Spin conditions in density-matrix bounds: CrP, (9e, 9o)

The bond length is set to 2.11 Å. H is the Coulomb Hamiltonian of 9 electrons in the 9 natural orbitals of a CASSCF/cc-pVDZ solution, averaged equally over ⁴A₂ and ²A₂, with 15 inner orbitals (9 a₁, 3 b₁, 3 b₂) kept full. This finite model is defined by its integrals in double precision, and its lower bounds say nothing about the continuum.

Orbitals (C2v labels; main atomic weights):
1 (a₁): σ; P 3p 68%, Cr 3d 26%
2 (b₁), 3 (b₂): π; P 3p 57%, Cr 3d 42%
4 (a₁), 5 (a₂): Cr 3dδ
6 (a₁): σ on Cr; Cr 4s 75%, Cr 3d 18%
7 (b₁), 8 (b₂): π*; Cr 3d 58%, P 3p 41%
9 (a₁): σ*; Cr 3d 52%, P 3p 30%

The determinant Φ with occupations |222111000⟩ and unpaired spins up lies at −1383.7769 hartree. E is H's lowest quartet eigenvalue, in millihartree (mEh) from there, and −E will be called the correlation energy. How much does each way of imposing the spin tighten the lower bound, and can the bounds order the quartet and the doublet of this H?

Energy bounds are rounded outwards (lower ones down, upper ones up). The gaps and percentages that follow come from the printed numbers.

⟨H⟩ is linear in the one- and two-electron density matrices (the moments), so its minimum under conditions that every state obeys is a lower bound, here certified in interval arithmetic. The minimizing moments are called the optimum. With annihilators a, occupations n = a†a and their total N, ⟨B†B⟩ ≥ 0 for any linear combination B of monomials aa (D), a†a† (Q) or a†a (G). For aaa (T1) or a†aa (T2), the three-electron terms cancel in ⟨B†B + BB†⟩ ≥ 0. T2′ is ⟨B†B + CC†⟩ ≥ 0, where C is of type a†aa and B adds single annihilators to it.

Full CI (1,472 ⁴A₂ functions) gives a state Ψ with the leading weights |222111000⟩ 0.492, |221111010⟩ 0.089, |212111100⟩ 0.089, |122111001⟩ 0.050, |202111200⟩ 0.043, |220111020⟩ 0.043 and occupations 1.816, 1.656, 1.656, 0.999, 0.999, 0.985, 0.344, 0.344, 0.200. With such a weight, Φ may lie well above the Hartree–Fock determinant, which would make relative gaps look smaller. Ψ proves E ≤ −304.05 and is numerically exact, so a lower bound's gap to that is its own slack. The lowest doublet (²A₂, led by |222111000⟩ 0.484, |212111100⟩ 0.079) is at most −261.81, the lowest sextet (⁶A₂, led by |221111010⟩ 0.342, |212111100⟩ 0.342) is at most −265.5 and the lowest octet (⁸A₂, led by |211111110⟩ 0.876, |111111111⟩ 0.073) is at most −216.5.

With only ⟨X(N − 9)⟩ = 0, for X = 1 or a†a, every spin is admitted. ⟨X(S_z − 3/2)⟩ = 0 admits every S ≥ 3/2. ⟨S²⟩ = 15/4 on spin-averaged moments admits mixtures, such as 5/8 doublet and 3/8 sextet (5/8×3/4 + 3/8×35/4 = 15/4). Those trial states give 5/8×(−261.81) + 3/8×(−265.5) ≈ −263.2, which is above E, so this mixture does no harm. One can also fix ⟨S²⟩ together with any S_z of the quartet. In the top component, S_z = 3/2, which is Ψ's and has 6 ↑ and 3 ↓ electrons, ⟨S₋S₊⟩ = 15/4 − 3/2×5/2 = 0, so ⟨XS₊⟩ = 0 as well.

Lower bounds on E, with gaps over the correlation energy (– was not run):
imposed | moments | DQG | DQG+T1 | DQG+T1+T2′ | seconds | ⟨S²⟩ at DQG
no spin | 498 | −354.4 (17%) | −341.8 (12%) | −319.81 (5.2%) | 0.3/0.7/4.7 | 3.30
S², averaged | 498 | −353.8 (16%) | −338.6 (11%) | −319.81 (5.2%) | 0.3/0.8/5.1 | 3.75
S_z = 3/2 alone | 1,279 | −337.4 (11%) | −327.2 (7.6%) | – | 2.4/6.1 | 4.20
S², S_z = 1/2 | 1,279 | −351.7 (16%) | −337.2 (11%) | – | 1.8/4.4 | 3.75
S², S_z = 3/2, S₊ | 1,279 | −333.3 (9.6%) | −324.3 (6.7%) | −310.67 (2.2%) | 3.0/5.4/28 | 3.75

The top component closes 41% of the averaged DQG gap. In a true quartet, the projection theorem gives that component's n↑, n↓ = n/2 ± 2/5 ⟨s·S⟩ for an orbital with occupation n and spin s. At the DQG optima (uncertified):
orbital | n↑, n↓ in Ψ | top component | averaged n | averaged ⟨s·S⟩ | implied n↑, n↓
1 | 0.907, 0.909 | 0.885, 0.896 | 1.790 | −0.030 | 0.883, 0.907
2 | 0.835, 0.821 | 0.820, 0.806 | 1.655 | 0.022 | 0.836, 0.819
3 | 0.835, 0.821 | 0.820, 0.806 | 1.655 | 0.022 | 0.836, 0.819
4 | 0.953, 0.046 | 0.935, 0.050 | 0.974 | 1.162 | 0.952, 0.022
5 | 0.953, 0.046 | 0.935, 0.050 | 0.974 | 1.162 | 0.952, 0.022
6 | 0.951, 0.033 | 0.941, 0.041 | 1.003 | 1.276 | 1.012, −0.009
7 | 0.213, 0.131 | 0.241, 0.140 | 0.356 | 0.067 | 0.205, 0.151
8 | 0.213, 0.131 | 0.241, 0.140 | 0.356 | 0.067 | 0.205, 0.151
9 | 0.138, 0.062 | 0.182, 0.074 | 0.237 | 0.003 | 0.120, 0.117
No quartet has n₆↑ = 1.012 or n₆↓ = −0.009.

With S_z = 3/2 alone, the DQG optimum breaks ⟨XS₊⟩ = 0 for X = a†₅↓a₅↑.
term of XS₊ | Ψ | that optimum
a†₁↑a†₅↓a₅↑a₁↓ | −0.015 | −0.011
a†₂↑a†₅↓a₅↑a₂↓ | −0.032 | −0.019
a†₃↑a†₅↓a₅↑a₃↓ | −0.032 | −0.019
a†₄↑a†₅↓a₅↑a₄↓ | 0.044 | 0.086
n₅↓ − n₅↑n₅↓ | 0.046 | 0.105
a†₅↓a†₆↑a₆↓a₅↑ | 0.032 | 0.077
a†₅↓a†₇↑a₇↓a₅↑ | −0.019 | −0.010
a†₅↓a†₈↑a₈↓a₅↑ | −0.019 | −0.010
a†₅↓a†₉↑a₉↓a₅↑ | −0.006 | −0.002
sum | −0.001 (0 before rounding) | 0.197

Even in the top component, the DQG optimum violates T1, for example on orbitals 4, 5 [Cr 3dδ] and 7, 8 [π*]. Take B₁ = a₈↑a₇↑a₅↓ and B₂ = a₅↓a₅↑a₄↑ (braces are anticommutators).
rounded mean of | Ψ | DQG
{B₁†, B₁} = n₅↓n₇↑n₈↑ + (1−n₅↓)(1−n₇↑)(1−n₈↑) = 1 − n₅↓ − n₇↑ − n₈↑ + n₅↓n₇↑ + n₅↓n₈↑ + n₇↑n₈↑ | 0.620 | 0.590
{B₂†, B₂} = n₄↑n₅↑n₅↓ + (1−n₄↑)(1−n₅↑)(1−n₅↓) | 0.001 | 0.001
{B₁†, B₂} = [n₅↓ + (1−n₅↓)]a†₇↑a†₈↑a₅↑a₄↑ = a†₇↑a†₈↑a₅↑a₄↑ | −0.012 | −0.076
In the last column the cross term's size exceeds the Cauchy–Schwarz limit √(0.590×0.001) = 0.024. For B = B₁ + 5B₂, ⟨B†B + BB†⟩ = 0.590 + 25×0.001 − 10×0.076 = −0.145, against 0.525 in Ψ. Alone, this 2×2 block gains next to nothing.

There too, the DQG optimum violates T2, for example on orbitals 2, 3 [π] and 7, 8 [π*]. Take B₁ = a†₂↑a₃↓a₃↑, B₂ = a†₇↑a₈↑a₃↓ and B₃ = a†₇↓a₈↓a₃↓.
rounded mean of | Ψ | DQG
{B₁†, B₁} = (1−n₂↑)n₃↑n₃↓ + n₂↑(1−n₃↑)(1−n₃↓) = n₂↑ − n₂↑n₃↑ − n₂↑n₃↓ + n₃↑n₃↓ | 0.1588 | 0.1971
{B₂†, B₂} = n₃↓(1−n₇↑)n₈↑ + (1−n₃↓)n₇↑(1−n₈↑) | 0.0884 | 0.1062
{B₃†, B₃} = n₃↓(1−n₇↓)n₈↓ + (1−n₃↓)n₇↓(1−n₈↓) | 0.0216 | 0.0162
{B₁†, B₂} = −[n₃↓ + (1−n₃↓)]a†₃↑a†₇↑a₈↑a₂↑ = −a†₃↑a†₇↑a₈↑a₂↑ | −0.1085 | −0.1340
{B₁†, B₃} = −[n₃↓ + (1−n₃↓)]a†₃↑a†₇↓a₈↓a₂↑ = −a†₃↑a†₇↓a₈↓a₂↑ | −0.0412 | −0.0512
{B₂†, B₃} = −[n₃↓ + (1−n₃↓)]a†₇↓a†₈↑a₈↓a₇↑ = −a†₇↓a†₈↑a₈↓a₇↑ | 0.0178 | 0.0206
For B = B₁ + B₂ + B₃, the last column gives ⟨B†B + BB†⟩ = 0.1971 + 0.1062 + 0.0162 − 2×0.1340 − 2×0.0512 + 2×0.0206 = −0.0097, against 0.0050 in Ψ. Alone, this 3×3 block gains next to nothing.

With averaged moments, the DQG optimum violates T1, for example on orbitals 3 [π], 6 [σ on Cr] and 8 [π*]. Take B₁ = a₈↓a₆↑a₃↑ and B₂ = a₈↑a₆↓a₃↑.
rounded mean of | averaged Ψ | DQG
{B₁†, B₁} = n₃↑n₆↑n₈↓ + (1−n₃↑)(1−n₆↑)(1−n₈↓) = 1 − n₃↑ − n₆↑ − n₈↓ + n₃↑n₆↑ + n₃↑n₈↓ + n₆↑n₈↓ | 0.041 | 0.037
{B₂†, B₂} = n₃↑n₆↓n₈↑ + (1−n₃↑)(1−n₆↓)(1−n₈↑) | 0.055 | −0.006
{B₁†, B₂} = [n₃↑ + (1−n₃↑)]a†₆↑a†₈↓a₈↑a₆↓ = a†₆↑a†₈↓a₈↑a₆↓ | 0.003 | 0.032
The last column's −0.006 for B₂ is already impossible, and the cross term makes it worse. For B = B₁ − B₂, ⟨B†B + BB†⟩ = 0.037 − 0.006 − 2×0.032 = −0.033, against 0.090 in the averaged Ψ.

The doublet is bounded with averaged moments and ⟨S²⟩ = 3/4. With the top component's bounds and the two trial energies, that encloses its height above the quartet.
conditions | doublet ≥ | at least | at most
DQG | −324.2 | −324.2 − (−304.05) = −20.15 | −261.81 − (−333.3) = 71.49
DQG+T1 | −314.0 | −314.0 − (−304.05) = −9.95 | −261.81 − (−324.3) = 62.49
DQG+T1+T2′ | −279.22 | −279.22 − (−304.05) = 24.83 | −261.81 − (−310.67) = 48.86
DQG+T1+T2′ proves that the quartet is the lower of the two in these orbitals, and the last rung pins the splitting to a width of 24.03, or 57% of the trial energies' difference.